Weighted clusters for the transverse-field Ising ferromagnet on the honeycomb lattice, h = 3

Spins 1/2 with Pauli matrices X, Y, Z sit on the infinite honeycomb lattice. Its 2D cell has two sites (A1, A2), and A2(−1,0) is A2 shifted by (−1,0) cells. Each cell's three bonds are equivalent, with J = −1: A1–A2, A1–A2(−1,0), A1–A2(0,−1).
H = Σ J ZᵢZⱼ − h Σ Xᵢ counts each bond once, with h = 3. Bound the ground-state energy per site, e.

Bounds are rounded outwards (lower ones down, upper ones up), and a tiny safety margin can shift even round values. Unless stated otherwise, gaps and percentages come from the printed numbers.

Let z be the mean of ⟨ZZ⟩ over the bonds and x that of ⟨X⟩ over the sites. Then e = −1.5 z − 3x. A site's X term anticommutes with its half of its bonds, of norm 1.5. Their squares add, so e ≥ −√(3² + 1.5²) ≥ −3.3542.

Any state bounds e from above. These repeat a unit along the given cell vectors, perhaps with commuting or disjoint gates on top, so that interval arithmetic can evaluate them on the infinite lattice.
optimized unit | repeated by | e ≤
two unentangled spins | (1,0) (0,1) | −3 + 10⁻⁶
two spins with 3 commuting gates exp(−iθSᶻSᶻ), one a bond, in local axes | (1,0) (0,1) | −3.1194
one 16-site cluster | (3,−2) (1,2) | −3.1006
one 16-site cluster joined by four 4-site gates | (3,−2) (1,2) | −3.1261

For Anderson's cluster bound, spread one cell's total couplings, −3 for z and −6 for x, over the matching terms in a cluster, to make an operator W. Averaged over its symmetry copies, ⟨W⟩ = 2e in the ground state, so e ≥ λ/2 for its lowest eigenvalue λ. The weights can be tuned, and other terms added with weights that cancel over equivalent places, since neither changes that average. These are six of 29 clusters tried with tuned weights, each the best trade-off of bound and simplicity in its size range, except III, picked as a weaker contrast:
I, A1 with its three neighbours: A1, A2, A2(−1,0), A2(0,−1)
II, a bond with its four neighbours: A1, A2, A1(1,0), A1(0,1), A2(−1,0), A2(0,−1)
III, a hexagon: A1, A2, A1(1,0), A2(1,−1), A1(1,−1), A2(0,−1)
IV, A1 with its three neighbours and four further sites: A1, A2, A2(−1,0), A2(0,−1), A1(1,−1), A1(−1,1), A1(−1,0), A1(0,−1)
V, A1 with its three neighbours and six further sites: A1, A2, A2(−1,0), A2(0,−1), A1(1,0), A1(−1,0), A1(0,1), A1(0,−1), A1(1,−1), A1(−1,1)
VI, a hexagon with its six neighbours: A1, A2, A1(1,0), A2(1,−1), A1(1,−1), A2(0,−1), A1(0,1), A1(0,−1), A2(1,0), A2(−1,0), A1(2,−1), A2(1,−2)

The table has certified lower bounds on e, with the number of free weights in brackets. The gap is from a row's best bound to the best trial state's energy, relative to that energy's magnitude, 3.1261.
cluster | sites | bonds | equal weights | tuned weights | added pair terms | added three-site terms | gap | seconds
I | 4 | 3 | −3.2555 | −3.1772 (1) | none free | none free | 1.6% | 0.1
II | 6 | 5 | −3.2321 | −3.1536 (2) | −3.1470 (7) | −3.1470 (16) | 0.67% | 0.4
III | 6 | 6 | −3.1924 | none free | none free | none free | 2.1% | 0.1
IV | 8 | 7 | −3.2216 | −3.1453 (7) | −3.1339 (34) | −3.1338 (150) | 0.25% | 4
V | 10 | 9 | −3.2157 | −3.1407 (3) | −3.1337 (14) | −3.1337 (68) | 0.24% | 7
VI | 12 | 12 | −3.1954 | −3.1356 (2) | −3.1318 (10) | not run | 0.18% | 3
On VI, tuned weights close 86% of the gap from −3.1954 and added pair terms 5.5%. The 4 sites of I beat the 6 of III by 0.0152.

Number the sites of IV from 1 to 8. Each row's terms share its weight evenly.
for | terms | equal weight | mean in a ground state of that W | tuned weight
z | 1–2 | −3/7 | 0.300 | −0.5
z | 1–3, 1–4 | −6/7 | 0.323 | −1.5
z | 3–6, 4–5 | −6/7 | 0.298 | −0.5
z | 3–7, 4–8 | −6/7 | 0.298 | −0.5
x | 1 | −0.75 | 0.864 | −2.7
x | 2 | −0.75 | 0.952 | −0.1
x | 3, 4 | −1.5 | 0.871 | −2.8
x | 5, 6 | −1.5 | 0.953 | −0.2
x | 7, 8 | −1.5 | 0.953 | −0.2
Equal weights let x be 0.864 on site 1 but 0.953 on the equivalent site 7. Tuning gives these two terms the weights −2.7 and −0.10, and both means become 0.939 in a mixture of the tuned W's lowest states. With these rounded weights, interval Cholesky factorization proves W ≥ −6.2912, so e ≥ −3.1456. The table's −3.1453 comes from a separate certificate, with the weights tuned to seven decimals.

That optimum still tells apart operators that the lattice makes equivalent. Added terms equalize the sets (a), (b) and (c) in turn, each the best of up to four tried, using eleven of the 27 further free weights.
set | added terms | mean just before its turn | weight
(a) | Z₁Z₅, Z₁Z₆ | 0.098 | 0.296
(a) | Z₁Z₇, Z₁Z₈ | 0.098 | −0.627
(a) | Z₂Z₃, Z₂Z₄ | 0.147 | 0.005
(a) | Z₃Z₄ | 0.101 | 0.318
(a) | Z₆Z₇, Z₅Z₈ | 0.266 | 0.054
(a) | Z₇Z₈ | 0.108 | −0.046
(b) | Z₂Z₇, Z₂Z₈ | 0.185 | 0.152
(b) | Z₃Z₅, Z₄Z₆ | 0.110 | −0.152
(c) | Y₁Y₅, Y₁Y₆ | −0.015 | 0.375
(c) | Y₁Y₇, Y₁Y₈ | −0.036 | −0.379
(c) | Y₂Y₃, Y₂Y₄ | −0.016 | −0.138
(c) | Y₃Y₄ | −0.031 | 0.236
(c) | Y₆Y₇, Y₅Y₈ | −0.027 | −0.026
(c) | Y₇Y₈ | −0.057 | −0.068
The nine earlier weights are now −0.651, −1.712, −0.379, −0.258, −3.827, −0.011, −1.917, −0.051, −0.194. With this rounding, W ≥ −6.2719, so e ≥ −3.1360, a gain of 0.0096. With unrounded weights, the three steps bring 68%, 15% and 17% of the gain. The table's −3.1339 comes from a separate certificate, with all 34 free weights tuned to seven decimals.

The best lower bound is the table's entry for VI with added pair terms, whose certificate isn't printed. So −3.1318 ≤ e ≤ −3.1261, which is 0.1261 to 0.1318 below the unentangled state's −3. Quantum Monte Carlo on 968 sites at temperature 1/10 gives an uncertified −3.1287 ± 0.0008.
uncertified mean | optimum of cluster VI | best trial state | difference × coefficient in e
z | 0.1901 | 0.1701 | 0.0300
x | 0.9489 | 0.9570 | −0.0243
The last column adds up to 0.0057, which is cluster VI's gap.

Retuning cluster V, without added terms, at other values of h gives these bounds, beside its uncertified means:
h | e ≥ | z | x
0 | −1.5001 | 1.00 | 0.00
1 | −1.6701 | 0.88 | 0.35
2 | −2.2453 | 0.42 | 0.80
4 | −4.1011 | 0.14 | 0.97
5 | −5.0792 | 0.11 | 0.98
7 | −7.0555 | 0.08 | 0.99
Used as a trial state at another h, the original ground state has energy e + (−x)(h − 3), which can't be below that row's bound. Since e ≤ −3.1261, h = 4 gives x ≤ (−4.1011 + 3.1261)/(−1) ≤ 0.975 and h = 2 gives x ≥ (−2.2453 + 3.1261)/1 ≥ 0.880.